Thermal correlation of the spin-½ transverse-field Ising ferromagnet on the chain with second neighbours at T = 5

The infinite chain with second neighbours has a site at each integer. Sites that differ by 1 share a bond of type 1, and those that differ by 2 share a bond of type 2. Each site has Pauli matrices X, Y, Z, and H is the sum of −XᵢXⱼ over bonds of type 1, −(1/2) XᵢXⱼ over bonds of type 2 and −2 Zᵢ over sites. Bound ⟨X₁X₂⟩, where spin 1 is on the site at 0 and spin 2 is on the site at 1, in any equilibrium state at temperature T = 5 that has all of H's symmetries.

Bounds are rounded outwards (lower ones down, upper ones up), unless marked "about". Gaps come from the printed numbers.

In equilibrium no local operator a can lower the free energy, which gives the energy–entropy balance ⟨a†[H,a]⟩/T ≥ ⟨a†a⟩ ln(⟨a†a⟩/⟨aa†⟩). The right side is convex, and so at least its tangent (1 + t)⟨a†a⟩ − c⟨aa†⟩ whenever c ≥ eᵗ.

Let spins 3, 4, 5 and 6 be those at positions −1, 2, −2 and 3. Then [H, X₁] = −4iY₁ and [H, Z₁] = 2iY₁X₂ + 2iY₁X₃ + iY₁X₄ + iY₁X₅, and so on. Symmetry, with complex conjugation, reduces the averages needed below to m₁ = ⟨X₁X₂⟩, m₂ = ⟨Y₁Y₂⟩, m₃ = ⟨Z₁Z₂⟩, m₄ = ⟨Z₁⟩, m₅ = ⟨X₂X₃⟩, m₆ = ⟨X₂X₅⟩, m₇ = ⟨Z₁X₂X₃⟩, m₈ = ⟨Z₁X₂X₅⟩ and m₉ = ⟨X₁X₂Z₃⟩. Each inequality is scaled to whole numbers.

For a lower bound:
a = Z₂ − iX₁Y₂ + Z₁ has ⟨a†a⟩ = 3 − 2m₁ + 2m₂ + 2m₃, ⟨aa†⟩ = 3 + 2m₁ − 2m₂ + 2m₃ and ⟨a†[H,a]⟩ = −4 + 10m₁ − 4m₂ − 4m₃ + 8m₄ + 2m₅ − 2m₆, and with t = 0, c = 1 gives −2 + 15m₁ − 12m₂ − 2m₃ + 4m₄ + m₅ − m₆ ≥ 0.
a = Z₂ − iX₁Y₂ + iY₁X₂ − Z₁ has ⟨a†a⟩ = 4 − 4m₁ − 4m₂ − 4m₃, ⟨aa†⟩ = 4 + 4m₁ + 4m₂ − 4m₃ and ⟨a†[H,a]⟩ = −8 + 12m₁ + 8m₂ + 8m₃ − 4m₆, and with t = −1/8, c = 23/26 gives −203 + 1227m₁ + 1123m₂ + 203m₃ − 104m₆ ≥ 0.
a = X₂ − iY₂ − X₁ + iY₁ has ⟨a†a⟩ = 4 − 2m₁ − 2m₂ + 4m₄, ⟨aa†⟩ = 4 − 2m₁ − 2m₂ − 4m₄ and ⟨a†[H,a]⟩ = 16 − 8m₂ + 4m₃ + 20m₄ + 4m₅ + 4m₇ + 2m₈ + 2m₉, and with t = 1, c = 11/4 gives 62 − 15m₁ − 31m₂ + 8m₃ − 150m₄ + 8m₅ + 8m₇ + 4m₈ + 4m₉ ≥ 0.
The positive operator (1 + X₂X₅)(1 − X₁X₅) gives 1 − m₁ − m₅ + m₆ ≥ 0.
Added with weights 259, 3, 7, 314, these make −379 + 7147m₁ + 44m₂ + 147m₃ − 14m₄ + m₅ − 257m₆ + 56m₇ + 28m₈ + 28m₉ ≥ 0. As no m exceeds 1 in size, m₁ ≥ −28/1021, about −0.027.

For an upper bound:
a = X₂ − iY₂ − X₁Z₂ has ⟨a†a⟩ = 3 + 2m₁ + 2m₄, ⟨aa†⟩ = 3 − 2m₁ − 2m₄ and ⟨a†[H,a]⟩ = 12 + 14m₁ + 4m₂ + 14m₄ + 8m₅ + 2m₆ + 2m₇ + m₈ + m₉, and with t = 3/2, c = 9/2 gives 42 − 56m₁ + 4m₂ − 56m₄ + 8m₅ + 2m₆ + 2m₇ + m₈ + m₉ ≥ 0.
a = −iY₂ − X₁Z₂ − iY₁ − Z₁X₂ has ⟨a†a⟩ = 4 + 4m₁ + 4m₂ − 4m₃, ⟨aa†⟩ = 4 − 4m₁ + 4m₂ + 4m₃ and ⟨a†[H,a]⟩ = 8 + 20m₁ + 8m₂ − 8m₃ + 16m₅ + 4m₆, and with t = 3/2, c = 9/2 gives 12 − 30m₁ + 12m₂ + 33m₃ + 4m₅ + m₆ ≥ 0.
a = −iY₂ − X₁Z₂ + iY₁ + Z₁X₂ has ⟨a†a⟩ = 4 + 4m₁ − 4m₂ + 4m₃, ⟨aa†⟩ = 4 − 4m₁ − 4m₂ − 4m₃ and ⟨a†[H,a]⟩ = 8 + 20m₁ − 8m₂ + 8m₃ + 32m₄ + 16m₅ + 4m₆, and with t = 3/2, c = 9/2 gives 12 − 30m₁ − 12m₂ − 33m₃ + 8m₄ + 4m₅ + m₆ ≥ 0.
Added with weights 1, 7, 7, these make 210 − 476m₁ + 4m₂ + 64m₅ + 16m₆ + 2m₇ + m₈ + m₉ ≥ 0. As no m exceeds 1 in size, m₁ ≤ 149/238, about 0.626.

Imposing this for every a on k connected sites, at 12 equally spaced t up to ±1.1, with stationarity and positive density matrices on k + 1 sites, is a semidefinite program. Gaps are relative to a 14-site cluster's uncertified 0.21.
k | shapes of k sites | unknown averages | m₁ ≥ | m₁ ≤ | gap | time
1 | 1 | 7 | −0.468 | 0.981 | 690% | 0.4 s
2 | 2 | 30 | 0.085 | 0.378 | 140% | 0.2 s
3 | 3 | 166 | 0.165 | 0.291 | 60% | 3 s

At k = 3, the range is [−0.666, 0.794] without the balance inequalities, [0.164, 0.665] with only the negative t, [0.129, 0.293] with only the positive t, and [0.162, 0.303] with four t up to ±0.9. Leaving out stationarity gives [0.143, 0.314]. At other temperatures, with the t spaced to suit, it is [0.048, 0.056] at T = 20, [0.093, 0.125] at T = 10, [0.243, 0.539] at T = 5/2 and [0.273, 0.621] at T = 5/4.